Diffusion coefficient of an exclusion process with neighbour-dependent hopping

Each site of an infinite chain is empty (0) or holds a particle (1). Strings of adjacent sites change at these rates:
0101 ⇌ 0011: 1 both ways
1100 ⇌ 1010: 1 both ways
In equilibrium the sites are independent, and 0, 1 have probabilities 3/4, 1/4. Particles are conserved, so there is no gap: if nothing else is conserved, hydrodynamics predicts that a wave of small wave number k relaxes at the rate Dk². Bound the Green–Kubo coefficient D.

Bounds are rounded outwards (lower ones down, upper ones up). Percentages come from the printed bounds, and the one after “at least” is rounded down.

The density is 1/4, and the particle number's variance per site is χ = 3/16. By the Varadhan–Spohn formula, Dχ is the infimum of ΣPc(d + δG)². The sum is over the forward moves, of probability P, rate c and particle displacement d, and δG is the change in any weighted count G of local patterns. G = 0 gives Dχ ≤ (9/256) + (9/256) = 9/128, so D ≤ 3/8.

Upper bounds. Let N count a pattern, with * for any site. Scaling one count optimally removes b²/A, where b = ΣPc·d·δG and A = ΣPc·δG². For G = N(1*11) − N(11*1), the flux Pc splits by (d, δG) as (1, −1): 945/32768, (1, 0): 639/16384, (1, 1): 81/32768. The distinct gains from a pattern of up to 4 sites that contains no 0, alone or less its mirror image:
G | b | A | D ≤
N(1*11) | −27/2048 | 135/8192 | 0.3188
N(1*11) − N(11*1) | −27/1024 | 513/16384 | 0.2566

Lower bounds. Take other reversible rates a, of either sign, on the same moves, such that forward minus backward rates in a window equal h(window less its last site) − h(window less its first). Then ΣPa·δG = 0 for every G, and Cauchy–Schwarz gives Dχ ≥ (ΣPad)²/Σ(Pa²/c).
With each rule padded to 8 sites, take a = 1 for 00010100→00001100, 1 for 01010100→01001100, 1 for 10010100→10001100, −1 for 11010101→11001101, −1 for 11010110→11001110, −1 for 11010111→11001111, 1 for 00110000→00101000, 1 for 00110001→00101001, 1 for 00110010→00101010, −1 for 01110011→01101011, −1 for 10110011→10101011, −1 for 11110011→11101011, and otherwise 0. Then h = [***11**] − [***11*1] − [***111*] + [***1111] − [**1*1**] + [**1*1*1] + [**1*11*] − [**1*111] + [**11***] − [**11*1*] − [**111**] + [**1111*] + [*1*1*1*] − [*1*1*11] − [*1*11**] + [*1*11*1] + [*11**11] + [*11*1**] − [*11*1*1] − [*11*11*] − [*111***] + [*1111**] + [1*1*1**] − [1*1*11*] − [1*11***] + [1*11*1*] + [11**11*] − [11*1*1*] − [111*1**] + [1111***], where brackets test a pattern. So Dχ ≥ (9/256)²/(639/16384), and D ≥ 12/71.

Optimizing over all patterns, or all such rates, within a window:
sites | independent choices of a | D ≥ | D ≤ | seconds
2 | – | – | 0.3750 | <0.01
3 | – | – | 0.3750 | <0.01
4 | 0 | none | 0.2566 | <0.01
5 | – | – | 0.2566 | 0.01
6 | 0 | none | 0.2422 | 0.01
7 | – | – | 0.2387 | 0.08
8 | 1 | 0.1690 | 0.2292 | 0.3
10 | 3 | 0.1690 | – | 0.9

So 12/71 ≤ D ≤ 0.2292, a width of 26% of the upper bound. The uncorrelated estimate G = 0 is too high by at least 63%. With the same rates at other densities (a on 8 sites, G on 7):
density | bound from G = 0 | D ≥ | D ≤
1/28 | 0.06888 | 0.06394 | 0.06420
1/10 | 0.1800 | 0.1433 | 0.1485
1/2 | 0.5000 | none | 0.2551
3/4 | 0.3750 | 0.1690 | 0.2387